Ternary alloy on the hexagonal lattice of chains: how to share the energy among clusters

The infinite hexagonal lattice of chains consists of the integer points (x, y, z), with metric R² = 3x² + 3xy + 3y² + 2z². Each site holds an atom X, Y or Z. An X or Y has the energy −μ, and a pair of them has V, labelled by its symmetry class and species. Z has no energy.

class | R² | example | pairs per site
1 | 2 | (0,0,0) to (0,0,1) | 1
2 | 3 | (0,0,0) to (1,0,0) | 3

Bound the ground-state energy per site, E₀, for (V₁_XX, V₁_YY, V₁_XY, V₂_XX, V₂_YY, V₂_XY, μ_X, μ_Y) = (20, 4, −4, −8, 7, 2, 2, 11), (10, 7, 3, 10, 2, 7, 30, 27) and (4, 2, 3, 1, 1, −1, 7, 4).

With θ and P the fractions of sites and of ordered pairs that hold those species, the energy per site is E = V₁_XX P₁_XX + V₁_YY P₁_YY + 2V₁_XY P₁_XY + 3V₂_XX P₂_XX + 3V₂_YY P₂_YY + 6V₂_XY P₂_XY − μ_X θ_X − μ_Y θ_Y. If a cluster's energy ε averages to E over its symmetry images, then E₀ ≥ min ε. Equal shares divide each coefficient by the number of such terms in the cluster. Optimized shares, from a linear program, move weight between terms that are congruent under the lattice's symmetries. Consistent marginals also allow differences of congruent products that are not in H, which average to zero too. Every bound is checked exactly on all states. The clusters need not be nested, and a site's letter also stands for its value.

sites | cluster | terms in θ_X, θ_Y, P₁_XX, P₁_YY, P₁_XY, P₂_XX, P₂_YY, P₂_XY | states up to symmetry
4 | a (0,0,0), b (1,0,0), c (0,0,1), d (1,0,1) | 4, 4, 2, 2, 4, 2, 2, 4 | 27
6 | a (0,0,0), b (1,0,0), c (0,1,0), d (0,0,1), e (1,0,1), f (0,1,1) | 6, 6, 3, 3, 6, 6, 6, 12 | 92
8 | a (0,0,0), b (1,0,0), c (0,1,0), d (1,1,0), e (0,0,1), f (1,0,1), g (0,1,1), k (1,1,1) | 8, 8, 4, 4, 8, 10, 10, 20 | 1053

The 4-site cluster can be checked by hand. The table below lists its states up to symmetry, with their sums of the terms in θ_X, θ_Y, P₁_XX, P₁_YY, P₁_XY, P₂_XX, P₂_YY, P₂_XY, and their energies.
For (20, 4, −4, −8, 7, 2, 2, 11), equal shares for (θ_X, θ_Y, P₁_XX, P₁_YY, P₁_XY, P₂_XX, P₂_YY, P₂_XY) are (−1/2, −11/4, 10, 2, −2, −12, 21/2, 3), which gives ε₁ ≥ −71/4.
For (10, 7, 3, 10, 2, 7, 30, 27), equal shares are (−15/2, −27/4, 5, 7/2, 3/2, 15, 3, 21/2), which gives ε₂ ≥ −33/2.
For (4, 2, 3, 1, 1, −1, 7, 4), equal shares are (−7/4, −1, 2, 1, 3/2, 3/2, 3/2, −3/2), which gives ε₃ ≥ −11/2.

abcd | sums of its terms | 4ε₁ | 4ε₂ | 4ε₃
ZZZZ | 0, 0, 0, 0, 0, 0, 0, 0 | 0 | 0 | 0
ZZZX | 1, 0, 0, 0, 0, 0, 0, 0 | −2 | −30 | −7
ZZZY | 0, 1, 0, 0, 0, 0, 0, 0 | −11 | −27 | −4
ZZXX | 2, 0, 0, 0, 0, 1, 0, 0 | −52 | 0 | −8
ZZXY | 1, 1, 0, 0, 0, 0, 0, 1 | −1 | −15 | −17
ZZYY | 0, 2, 0, 0, 0, 0, 1, 0 | 20 | −42 | −2
ZXZX | 2, 0, 1, 0, 0, 0, 0, 0 | 36 | −40 | −6
ZXZY | 1, 1, 0, 0, 1, 0, 0, 0 | −21 | −51 | −5
ZXXZ | 2, 0, 0, 0, 0, 0, 0, 0 | −4 | −60 | −14
ZXXX | 3, 0, 1, 0, 0, 1, 0, 0 | −14 | −10 | −7
ZXXY | 2, 1, 0, 0, 1, 0, 0, 1 | −11 | −39 | −18
ZXYZ | 1, 1, 0, 0, 0, 0, 0, 0 | −13 | −57 | −11
ZXYX | 2, 1, 1, 0, 0, 0, 0, 1 | 37 | −25 | −16
ZXYY | 1, 2, 0, 0, 1, 0, 1, 0 | 10 | −66 | −3
ZYZY | 0, 2, 0, 1, 0, 0, 0, 0 | −14 | −40 | −4
ZYXX | 2, 1, 0, 0, 1, 1, 0, 0 | −71 | −21 | −6
ZYXY | 1, 2, 0, 1, 0, 0, 0, 1 | −4 | −28 | −17
ZYYZ | 0, 2, 0, 0, 0, 0, 0, 0 | −22 | −54 | −8
ZYYX | 1, 2, 0, 0, 1, 0, 0, 1 | −20 | −36 | −15
ZYYY | 0, 3, 0, 1, 0, 0, 1, 0 | 17 | −55 | −2
XXXX | 4, 0, 2, 0, 0, 2, 0, 0 | −24 | 40 | 0
XXXY | 3, 1, 1, 0, 1, 1, 0, 1 | −21 | 11 | −11
XXYY | 2, 2, 0, 0, 2, 1, 1, 0 | −48 | −30 | 2
XYXY | 2, 2, 1, 1, 0, 0, 0, 2 | 46 | 4 | −22
XYYX | 2, 2, 0, 0, 2, 0, 0, 2 | −18 | −18 | −22
XYYY | 1, 3, 0, 1, 1, 0, 1, 1 | 19 | −37 | −9
YYYY | 0, 4, 0, 2, 0, 0, 2, 0 | 56 | −56 | 4

For (20, 4, −4, −8, 7, 2, 2, 11), take species Y where 2x − 2y + 3z ≡ 0 mod 6; species Z for 2, 4; otherwise species X (6-site cell). Its moments (θ_X, θ_Y, P₁_XX, P₁_YY, P₁_XY, P₂_XX, P₂_YY, P₂_XY) are (1/2, 1/6, 0, 0, 1/6, 1/2, 0, 0), so E₀ ≤ −97/6. The table gives a lowest state of each cluster under equal shares, and its lower bounds. Gaps, in brackets, are relative to the ordering energy (a uniformly random configuration’s energy minus this one’s), −14/9 + 97/6 = 263/18. Consistent marginals gain nothing over optimized shares on these clusters. An entry “same” repeats the bound to its left.

sites | lowest state | equal | optimized
4 | ZYXX | −71/4 (11%) | same
6 | ZZYXXX | −97/6 | same
8 | XXXXYZZY | −71/4 (11%) | −97/6

So E₀ = −97/6. On 8 sites equal shares pick XXXXYZZY, which, averaged over the cluster's symmetries, gives ⟨bʸfˣ⟩ = 0 but ⟨aʸeˣ⟩ = 1/2 (aˣ is 1 if a holds X, and otherwise 0), although these are congruent.

For (10, 7, 3, 10, 2, 7, 30, 27), take species X where 2x − 2y + 3z ≡ 0 mod 6; species Z for 2, 4; otherwise species Y (6-site cell). Its moments are (1/6, 1/2, 0, 0, 1/6, 0, 1/2, 0), so E₀ ≤ −29/2. Gaps, in brackets, are relative to the ordering energy, −70/9 + 29/2 = 121/18. Consistent marginals gain nothing over optimized shares on these clusters.

sites | lowest state | equal | optimized
4 | ZXYY | −33/2 (30%) | same
6 | ZZXYYY | −29/2 | same
8 | XZZXYYYY | −33/2 (30%) | −29/2

So E₀ = −29/2.

For (4, 2, 3, 1, 1, −1, 7, 4), take species Y where 2x − 2y + 3z ≡ 0, 3 mod 6; species X for 1, 2; otherwise species Z (6-site cell). Its moments are (1/3, 1/3, 0, 1/3, 0, 0, 0, 1/6), so E₀ ≤ −4. Gaps, in brackets, are relative to the ordering energy, −7/3 + 4 = 5/3. Consistent marginals gain nothing over optimized shares on these clusters.

sites | lowest state | equal | optimized
4 | XYXY | −11/2 (90%) | same
6 | ZXYXZY | −4 | same
8 | XYYXXYYX | −43/10 (18%) | −4

So E₀ = −4. On 8 sites equal shares pick XYYXXYYX, which gives ⟨aˣbʸ⟩ = 1 but ⟨aʸbˣ⟩ = 0.

The linear programs for the two largest clusters took 0.05 s on 6 sites and 0.5 s on 8 sites.